Two electrons around a nucleus of mass 1, L = 1 with even parity, symmetric: for which nuclear charges is there provably no bound state?

Electrons 1 and 2 move around a nucleus of mass 1, particle 3, whose charge Z > 0 need not be whole. Masses are in units of the electron's. The distances of 1 and 2 from the nucleus are a and b, and from each other u. ∇ acts on the coordinates of all three, and the centre of mass is at rest. E is the bottom of the spectrum for states with orbital angular momentum 1 and even parity whose spatial wave function is symmetric in 1 and 2. In units of 1/Z bohr and Z² hartree, with λ = 1/Z,
  H = −∇²/2 + V, with V = −1/a − 1/b + λ/u.
With electron 2 in its lowest p orbital (this symmetry rules out an s orbital) and electron 1 far away, the energy is E₀ = −1/16, so E ≤ E₀. The task is to prove that E = E₀, so that nothing lies below this threshold, for as small a λ as possible, and without a basis set. For λ < 1 the far particle feels a net Coulomb attraction, which always binds it, so no proof can pass λ = 1. Variational calculations at six values of λ > 1 find no bound state (computed).

The configurations are |a − b| ≤ u ≤ a + b. The cosines of the triangle's angles at 1, 2 and 3 are c₁ = (a² + u² − b²)/(2au), c₂ = (b² + u² − a²)/(2bu) and c = (a² + b² − u²)/(2ab). The Cartesian coordinates x₁, y₁, x₂, y₂ are measured from 3. If E < E₀, the lowest state with angular momentum 0 about the z axis is unique and has no nodes beyond those that its symmetry forces, so it is χ times a function of a, b and u that is symmetric in a and b, where χ = (x₁y₂ − y₁x₂)(a² − b²). As ∇²χ = 0, ∇²(χf) = χΔf, where Δf = ∇²f + 2∇χ·∇f/χ. Then
  |∇a|² = 2, |∇b|² = 2, |∇u|² = 2, ∇a·∇b = c, ∇a·∇u = c₁, ∇b·∇u = c₂, Δa = 8/a + 4(2a − bc)/(a² − b²), Δb = 8/b + 4(ac − 2b)/(a² − b²), Δu = 12/u.

The local energy of φ = χ exp(−S₀ − S) is
  W = Hφ/φ = V + Δ(S₀ + S)/2 − |∇(S₀ + S)|²/2.
For any state ψ of this form, integration by parts gives ⟨ψ|H − W|ψ⟩ = ∫|∇ψ − ψ∇φ/φ|²/2 ≥ 0, so E ≥ inf W (Barta's inequality), and φ need not be normalizable. Here S must be finite inside the region. It may have cusps, but no kink across a surface, which would add a delta function to W. There is nothing to spare far away, so as a → ∞, φ must decay in b exactly as the orbital does, as exp(−b/4). So fix S₀ = ab/(4(a + b)), which does that for either electron, and allow only terms in S that do not disturb it. Write
  u(W − E₀) = M + λ,
where M does not depend on λ. Then E = E₀ whenever λ ≥ −inf M. M is concave in the coefficients of S, so optimizing them is a convex problem with one constraint for each configuration, and only a few constraints are active. Adding a multiple of f to S changes M at the rate u(Δf/2 − ∇(S₀ + S)·∇f). It can raise the best bound by at most its coefficient times the sum of these rates, weighted by the active constraints' Lagrange multipliers. Limits are for ε → 0⁺. Where M diverges, the constraint is that its leading coefficient is not negative, and the rates are those of that coefficient. The rates use the printed coefficients. Multipliers and optimized values are only computed. The multipliers add up to 1, apart from those where M diverges, and negligible ones are left out. “Proved” means that M ≥ the bound, with its denominators cleared, was verified rigorously for all configurations by Bernstein subdivision. Proved bounds on M are rounded down, and the final limit on Z is rounded to the safe side.

With S = 0,
  M = −u/a − u/b + u/16 + u(5a² − 6ab + 5b² − u²)/(4ab(a + b)) − u(2a⁴ + a³b + ab³ − abu² + 2b⁴)/(32(a + b)⁴).
Start with S = α ln(20 + a + b).
With α = 3.2, M ≥ −1.83 is proved, which covers λ ≥ 1.83.
At the optimum, the active constraints are:
  (1) a = 1/ε + 7, b = 7, u = 1/ε (particle 1 far away, in line on the same side of 3): M → −5α/28 − 5/4, multiplier 0.67
  (2) a = 7, b = 7, u = 14 (in line on opposite sides of 3): M = −7α²/578 + 1077α/2312 − 407/128, multiplier 0.33

Each new term comes from a scan of simple ones, whose constants, like that in the starting S, are sized from a computed bound state of a related system. Every candidate in turn is added, with all the coefficients roughly optimized, and one is picked by how much it narrows the gap to λ = 1, with a penalty for a long Δf. The other candidates shown are sampled afterwards, favouring those that gain, but leaving out any that beat it or nearly tie. Pairs of the candidates shown are tried too, though some may be skipped. A pair is kept only if it looks clearly better than those tried that include the term picked and have no tiny coefficient. The search also tries dropping a term that it added earlier, or changing any constant in it. These tries are reported only when they are adopted.

Round 1. About 70 candidates are tried for a term βf, including these:
  f = a²b²/(50 + a + b)⁴.
  f = ln(100 + u), Δf = 12/(u(100 + u)) − 2/(100 + u)².
  f = 1/(200 + a + b + u), Δf = −8/(a(200 + a + b + u)²) − 8/(b(200 + a + b + u)²) − 12/(u(200 + a + b + u)²) − 4(2a − bc)/((200 + a + b + u)²(a² − b²)) − 4(ac − 2b)/((200 + a + b + u)²(a² − b²)) + 4(3 + c + c₁ + c₂)/(200 + a + b + u)³.
  f = (a − b)²/(100 + u)².
  f = ab/(20 + a + b)³.
  f = ln(5000 + a² + b²), Δf = 4(70000 + 11a² + 11b² + u²)/(5000 + a² + b²)².
  f = a²b²/(20 + a + b)³.
With all the coefficients optimized again:
  f | rates at (1), (2) | weighted sum | best β | bound
  a²b²/(50 + a + b)⁴ | 0, 0.00013 | 0.000043 | no gain (meaning under about 1% of what is left to gain)
  ln(100 + u) | 0.25, 0.013 | 0.17 | 2.2 | −1.50
  1/(200 + a + b + u) | 0, −0.00028 | −0.000092 | −4200 | −1.67
  (a − b)²/(100 + u)² | −1.1, 0.019 | −0.73 | −0.53 | −1.56
  ab/(20 + a + b)³ | 0, −0.00076 | −0.00025 | −180 | −1.79
  ln(5000 + a² + b²) | −0.5, 0.065 | −0.31 | −1.1 | −1.54
  a²b²/(20 + a + b)³ | 3, 0.025 | 2.0 | 0.11 | −1.71
Keep ln(100 + u), so that S = α ln(20 + a + b) + β ln(100 + u).
With β = 2.2 and α = 4.2, M ≥ −1.51 is proved, which covers λ ≥ 1.51.
At the optimum, the active constraints are:
  (1) a = 3688.2, b = 8.2, u = 3683.1 (51° apart as seen from 3): multiplier 0.56
  (2) a = 1/ε + 8.2, b = 8.2, u = 1/ε + 15.2 (particle 1 far away, 149° apart as seen from 3): M → 33α/164 − 35β/164 − 1539/820, multiplier 0.39
  (3) a = 9.95, b = 9.65, u = 19.6 (in line on opposite sides of 3): multiplier 0.05

Round 2. About 60 candidates are tried for a term γf, including these:
  f = ab/(20 + a + b)².
  f = a²b²/(a + b)³, Δf = 2(11a⁴ + a³b − 14a²b² − a²u² + ab³ − 5abu² + 11b⁴ − b²u²)/(a + b)⁵.
  f = ab/(20 + a + b)³.
  f = a²b²/(50 + a + b)³.
  f = ab/(500 + a² + b²), Δf = (2750000a² + 2750000b² − 750000u² + 10000a⁴ − 16000a²b² − 2000a²u² + 10000b⁴ − 2000b²u² + 9a⁶ − 21a⁴b² − a⁴u² − 21a²b⁴ − 10a²b²u² + 9b⁶ − b⁴u²)/(ab(500 + a² + b²)³).
With all the coefficients optimized again:
  f | rates at (1), (2), (3) | weighted sum | best γ | bound
  ab/(20 + a + b)² | −0.013, −0.012, −0.024 | −0.013 | no gain
  a²b²/(a + b)³ | 1.8, 1.8, −1.6 | 1.6 | 0.041 | −1.47
  ab/(20 + a + b)³ | −0.0000035, 0, −0.0011 | −0.000057 | no gain
  a²b²/(50 + a + b)³ | 1.7, 1.8, 0.0054 | 1.7 | 0.076 | −1.44
  ab/(500 + a² + b²) | −0.012, −0.012, −0.055 | −0.014 | no gain
Keep a²b²/(50 + a + b)³, so that S = α ln(20 + a + b) + β ln(100 + u) + γa²b²/(50 + a + b)³.
With γ = 0.08, β = 2.4 and α = 4.4, M ≥ −1.46 is proved, which covers λ ≥ 1.46.
At the optimum, the active constraints are:
  (1) a = 853.6, b = 9.6, u = 847.9 (53° apart as seen from 3): multiplier 0.32
  (2) a = 10.25, b = 10.25, u = 20.5 (in line on opposite sides of 3): multiplier 0.33
  (3) a = 1/ε + 10.25, b = 10.25, u = 1/ε + 20.5 (particle 1 far away, in line on opposite sides of 3): M → 23α/164 − β/4 − γ/4 − 23/16, multiplier 0.21
  (4) a = 1360, b = 10, u = 1355.3 (62° apart as seen from 3): multiplier 0.14

Round 3. About 60 candidates are tried for a term δf, including these:
  f = ab(a² + b² − u²)/(20 + a + b)⁴.
  f = ln(10 + u), Δf = 12/(u(10 + u)) − 2/(10 + u)².
  f = abu/(20 + a + b)³.
  f = a²b²/(20 + a + b)⁴.
  f = a²b²/(50 + a + b)⁴.
  f = a³b³/(a + b)⁵, Δf = 4ab(9a⁴ − 2a³b − 12a²b² − 2ab³ − 5abu² + 9b⁴)/(a + b)⁷.
  f = (a² + b² − u²)/(20 + a + b)².
With all the coefficients optimized again:
  f | rates at (1), (2), (3), (4) | weighted sum | best δ | bound
  ab(a² + b² − u²)/(20 + a + b)⁴ | −0.0045, 0.025, 0, −0.0026 | 0.0064 | 3.1 | −1.43
  ln(10 + u) | 0.14, −0.083, −0.25, 0.11 | −0.020 | −0.44 | −1.44
  abu/(20 + a + b)³ | −0.077, −0.024, −0.11, −0.095 | −0.069 | −4.4 | −1.26
  a²b²/(20 + a + b)⁴ | 0.00024, −0.0030, 0, −0.000070 | −0.00092 | −11 | −1.44
  a²b²/(50 + a + b)⁴ | 0.00021, −0.000061, 0, −0.000063 | 0.000038 | no gain
  a³b³/(a + b)⁵ | 0.034, −0.69, 0, 0.020 | −0.21 | −0.12 | −1.42
  (a² + b² − u²)/(20 + a + b)² | −0.55, 0.35, 1, −0.45 | 0.087 | 1.3 | −1.39
Keep abu/(20 + a + b)³, so that S = α ln(20 + a + b) + β ln(100 + u) + γa²b²/(50 + a + b)³ + δabu/(20 + a + b)³.
With δ = −4.5, γ = 0.25, β = 3 and α = 4.78, M ≥ −1.27 is proved, which covers λ ≥ 1.27.
At the optimum, the active constraints are:
  (1) a = 113.1, b = 7.1, u = 112 (79° apart as seen from 3): multiplier 0.91
  (2) a = 10.25, b = 10.25, u = 20.5 (in line on opposite sides of 3): multiplier 0.07
  (3) a = 1/ε + 43.5, b = 43.5, u = 1/ε + 87 (particle 1 far away, in line on opposite sides of 3): M → −55α/348 − β/4 − 67γ/2 − 71δ/174 + 55/8, multiplier 0.02

Round 4. Try other constants in the term a²b²/(50 + a + b)³, written as a²b²/(k + a + b)³:
  k = 10: −1.248
  k = 20: −1.213
  k = 100: −1.345
  k = 300: −1.432
Keep k = 20, so that S = α ln(20 + a + b) + β ln(100 + u) + γa²b²/(20 + a + b)³ + δabu/(20 + a + b)³.
With δ = −5.1, γ = 0.24, β = 3.7 and α = 5.11, M ≥ −1.22 is proved, which covers λ ≥ 1.22.
At the optimum, the active constraints are:
  (1) a = 103.7, b = 9.5, u = 100.7 (69° apart as seen from 3): multiplier 0.63
  (2) a = 11.9, b = 11.9, u = 23.8 (in line on opposite sides of 3): multiplier 0.36
  (3) a = 1/ε + 1.65, b = 1.65, u = 1/ε + 3.3 (particle 1 far away, in line on opposite sides of 3): M → 287α/132 − β/4 + 167γ/20 + 127δ/66 − 287/80, multiplier 0.01
  (4) a = 1/ε + ε, b = ε, u = 1/ε (particle 2 at 3, particle 1 far away, in line on the same side of 3): εM → 4α + 4δ, multiplier 0.0032

Round 5. About 60 candidates are tried for a term ηf, including these:
  f = u²/(100 + a + b)², Δf = 28/(100 + a + b)² − 16u²/(a(100 + a + b)³) − 16u²/(b(100 + a + b)³) − 8u(c₁ + c₂)/(100 + a + b)³ − 8u²(2a − bc)/((100 + a + b)³(a² − b²)) − 8u²(ac − 2b)/((100 + a + b)³(a² − b²)) + 12u²(2 + c)/(100 + a + b)⁴.
  f = ab/((20 + a + b)(a + b)), Δf = (4000a² − 4800ab + 4000b² − 800u² + 380a³ − 340a²b − 340ab² − 60au² + 380b³ − 60bu² + 9a⁴ − 4a³b − 22a²b² − a²u² − 4ab³ − 4abu² + 9b⁴ − b²u²)/(ab(20 + a + b)³(a + b)).
  f = ab/(20 + a + b)³.
  f = (a² + b² − u²)/(50 + a + b)².
With all the coefficients optimized again:
  f | rates at (1), (2), (3), (4) | weighted sum | best η | bound
  u²/(100 + a + b)² | 0.074, −0.015, −4.8, −8 | −0.032 | −0.65 | −1.193
  ab/((20 + a + b)(a + b)) | −0.065, −0.084, 1.9, 4 | −0.039 | −2.3 | −1.166
  ab/(20 + a + b)³ | −0.00041, −0.0011, 0, 0 | −0.00065 | −140 | −1.148
  (a² + b² − u²)/(50 + a + b)² | −0.14, 0.12, 1, 0 | −0.035 | −0.28 | −1.207
Keep ab/(20 + a + b)³, so that S = α ln(20 + a + b) + β ln(100 + u) + γa²b²/(20 + a + b)³ + δabu/(20 + a + b)³ + ηab/(20 + a + b)³.
With η = −140, δ = −4.7, γ = 0.25, β = 3.3 and α = 4.7, M ≥ −1.15 is proved, which covers λ ≥ 1.15.
At the optimum, the active constraints are:
  (1) a = 102.3, b = 7.2, u = 101.1 (78° apart as seen from 3): multiplier 0.9066
  (2) a = 10.25, b = 10.25, u = 20.5 (in line on opposite sides of 3): multiplier 0.06
  (3) a = 1/ε + 11.05, b = 11.05, u = 1/ε + 22.1 (particle 1 far away, in line on opposite sides of 3): M → 99α/884 − β/4 − 21γ/20 − 61δ/442 − 99/80, multiplier 0.03
  (4) a = 1/ε + 300, b = 300, u = 1/ε + 600 (particle 1 far away, in line on opposite sides of 3): M → −71α/300 − β/4 − 290γ − 73δ/150 + 71, multiplier 0.003
  (5) a = 1/ε + 5, b = 5, u = 1/ε + 10 (particle 1 far away, in line on opposite sides of 3): M → 11α/20 − β/4 + 5γ + 3δ/10 − 11/4, multiplier 0.0004

Round 6. Try other constants in the term a²b²/(20 + a + b)³, written as a²b²/(k + a + b)³:
  k = 3: −1.150
  k = 10: −1.114
  k = 50: −1.256
  k = 100: −1.341
Keep k = 10, so that S = α ln(20 + a + b) + β ln(100 + u) + γa²b²/(10 + a + b)³ + δabu/(20 + a + b)³ + ηab/(20 + a + b)³.
With η = −220, δ = −4.6, γ = 0.246, β = 3.14 and α = 4.73, M ≥ −1.117 is proved, which covers λ ≥ 1.117.
At the optimum, the active constraints are:
  (1) a = 123.8, b = 8.8, u = 119.1 (56° apart as seen from 3): multiplier 0.67
  (2) a = 11.5, b = 10.5, u = 22 (in line on opposite sides of 3): multiplier 0.18
  (3) a = 1/ε + 11.25, b = 11.25, u = 1/ε + 22.5 (particle 1 far away, in line on opposite sides of 3): M → 19α/180 − β/4 − 5γ/4 − 13δ/90 − 19/16, multiplier 0.15
  (4) a = 123 + ε, b = ε, u = 123 (particle 2 at 3, in line on the same side of 3): the coefficient of 1/ε in M, multiplier 0.018

Round 7. About 60 candidates are tried for a term ζf, including these:
  f = ab(a² + b² − u²)/(50 + a + b)⁴.
  f = a³b³/(a + b)⁵.
  f = a²b²/(a + b)³.
  f = 1/(100 + a + b + u), Δf = −8/(a(100 + a + b + u)²) − 8/(b(100 + a + b + u)²) − 12/(u(100 + a + b + u)²) − 4(2a − bc)/((100 + a + b + u)²(a² − b²)) − 4(ac − 2b)/((100 + a + b + u)²(a² − b²)) + 4(3 + c + c₁ + c₂)/(100 + a + b + u)³.
  f = ln(1000 + a² + b²), Δf = 4(14000 + 11a² + 11b² + u²)/(1000 + a² + b²)².
  f = (a² + b² − u²)/(100 + a + b)³.
With all the coefficients optimized again:
  f | rates at (1), (2), (3), (4) | weighted sum | best ζ | bound
  ab(a² + b² − u²)/(50 + a + b)⁴ | −0.0058, 0.0026, 0, 0 | −0.0034 | −8.5 | −1.098
  a³b³/(a + b)⁵ | 0.15, −0.69, 0, 0 | −0.024 | no gain
  a²b²/(a + b)³ | 0.43, −1.6, −1.3, 0 | −0.19 | −0.049 | −1.109
  1/(100 + a + b + u) | 0.00011, −0.00028, 0, −0.0041 | −0.000051 | −430 | −1.102
  ln(1000 + a² + b²) | −0.29, 0.34, 0.5, 0 | −0.058 | −1.4 | −1.072
  (a² + b² − u²)/(100 + a + b)³ | −0.00065, 0.00031, 0, 0 | −0.00038 | −150 | −1.090
Keep ln(1000 + a² + b²), so that S = α ln(20 + a + b) + β ln(100 + u) + γa²b²/(10 + a + b)³ + δabu/(20 + a + b)³ + ηab/(20 + a + b)³ + ζ ln(1000 + a² + b²).
With ζ = −1.4, η = −330, δ = −6.3, γ = 0.23, β = 2 and α = 6.68, M ≥ −1.073 is proved, which covers λ ≥ 1.073.

In all, S = 6.68 ln(20 + a + b) + 2 ln(100 + u) + 0.23a²b²/(10 + a + b)³ − 6.3abu/(20 + a + b)³ − 330ab/(20 + a + b)³ − 1.4 ln(1000 + a² + b²)
proves that no such state lies below the threshold if Z ≤ 0.931.